A screened interlayer exciton

For layers 3 apart with screening length r₀ = 10, the attraction is modelled as v = ∫₀^∞ e^(−t) dt/√(r² + 9 + 100t²). In excitonic units the relative motion in the continuum plane has H = −½∇² + V, with V = −v. Enclose E, the lowest level with angular momentum m = 0.

Bounds are rounded outwards (lower ones down, upper ones up), and coefficients so as to lower each tangent and raise the parabola. Gaps and percentages come from the printed numbers.

Near 0, v ≈ 0.1565, and far out v ≈ 1/r − 104.5/r³. Since V ≥ −1/r, the Coulomb level with no nodes, n = 1/2, gives E ≥ −1²/(2·0.5²) = −2. V is convex in 1/r, so it lies above its tangent at r = 2.7, −0.1008 − 0.08922/r. Hence E ≥ −0.1008 − 0.08922²/(2·0.5²) ≥ −0.1168. V is concave in r², so it lies below the parabola −0.1365 + 0.001164r² that touches at r = 4.5. Its frequency is ω = √0.002328, so E ≤ −0.1365 + ω ≤ −0.0882.

The positive function ψ = (r + 5)^(2.15) exp(−0.43r) has
  Hψ/ψ = V − 0.09245 + 1.1395/(r + 5) − 1.23625/(r + 5)².
Interval arithmetic shows that this exceeds −0.1 everywhere, so by Barta's theorem E does too.
Some values, each from the unrounded v:
r | r·v | V | tangent | parabola | Hψ/ψ
0.1 | 0.0156 | −0.156 | −0.993 | −0.136 | −0.0730
0.4 | 0.0623 | −0.156 | −0.324 | −0.136 | −0.0796
1 | 0.152 | −0.152 | −0.190 | −0.135 | −0.0892
2 | 0.285 | −0.142 | −0.145 | −0.132 | −0.0972
3 | 0.390 | −0.130 | −0.131 | −0.126 | −0.0995
4 | 0.474 | −0.118 | −0.123 | −0.118 | −0.0996
7 | 0.637 | −0.0910 | −0.114 | −0.0795 | −0.0971
10 | 0.732 | −0.0732 | −0.110 | −0.0201 | −0.0951
20 | 0.873 | −0.0437 | −0.105 | 0.329 | −0.0925

Temple's E ≥ ⟨H⟩ − variance/(ρ − ⟨H⟩) needs a floor ρ under all but one level of m = 0. The tangent at r = 6.7, with n = 3/2, gives −0.0423 − 0.3421²/(2·1.5²) ≥ −0.0684. That is used as ρ. The trial φ = (1 + 0.31r)exp(−0.31r) has Hφ = (0.0961 − 0.0148955r)exp(−0.31r) + Vφ, so ⟨H⟩ ≈ 0.01602 − 0.11255 = −0.09653, the first term being kinetic, with variance 4.92e-5. Subtracting 4.92e-5/0.0281 gives E ≥ −0.0983.

Lehmann's and Ritz's bounds from (1 + αr)exp(−αr), with a geometric sequence of α chosen afresh in each row. The moments (uncertified) are Ritz's, and the variance is that of the mixture with the highest Temple bound. Gaps are relative to the binding at the best upper bound.
functions | first α | ratio | ⟨r⟩ | ⟨v⟩ | variance | lower | upper | gap/binding | seconds, given the α
1 | 0.31 | – | 5.02 | 0.113 | 4.9e-5 | −0.0983 | −0.0965 | 0.019 | 0.1
2 | 0.39 | 1.3 | 4.54 | 0.116 | 1.2e-6 | −0.097136 | −0.097102 | 3.5e-4 | 0.03
3 | 0.39 | 1.5 | 4.50 | 0.116 | 4.3e-8 | −0.0971151 | −0.0971136 | 1.5e-5 | 0.03
5 | 0.3 | 1.3 | 4.49 | 0.117 | 4.3e-9 | −0.09711441 | −0.09711425 | 1.6e-6 | 0.04
8 | 0.3 | 1.2 | 4.49 | 0.117 | 1.8e-11 | −0.09711426614 | −0.09711426552 | 6.4e-9 | 0.06

So −0.09711426614 ≤ E ≤ −0.09711426552. Half of the variance comes from r < 4.5 with one function, and from r < 1.4 with 8. Relative to the binding energy, the earlier lower bounds fall short of the best upper one by 1960% (Coulomb), 20% (tangent) and 3.0% (Barta).

Some low levels:
m, level | tangent | parabola | lower | upper
0, 1 | −0.1168 | −0.0882 | −0.097115 | −0.097114
1, 1 | −0.0684 | −0.0535 | −0.061401 | −0.061400
0, 2 | −0.0684 | −0.0347 | −0.047226 | −0.047225
2, 1 | −0.04294 | −0.0347 | −0.040264 | −0.040263
1, 2 | −0.04294 | −0.0238 | −0.034411 | −0.034410
0, 3 | −0.04294 | −0.01698 | −0.028135 | −0.028134
So 2p lies at least 0.0141 below 2s, with which 1/r makes it degenerate. The first two s levels' upper bounds give binding energies in the ratio 2.1, against 9 for 1/r.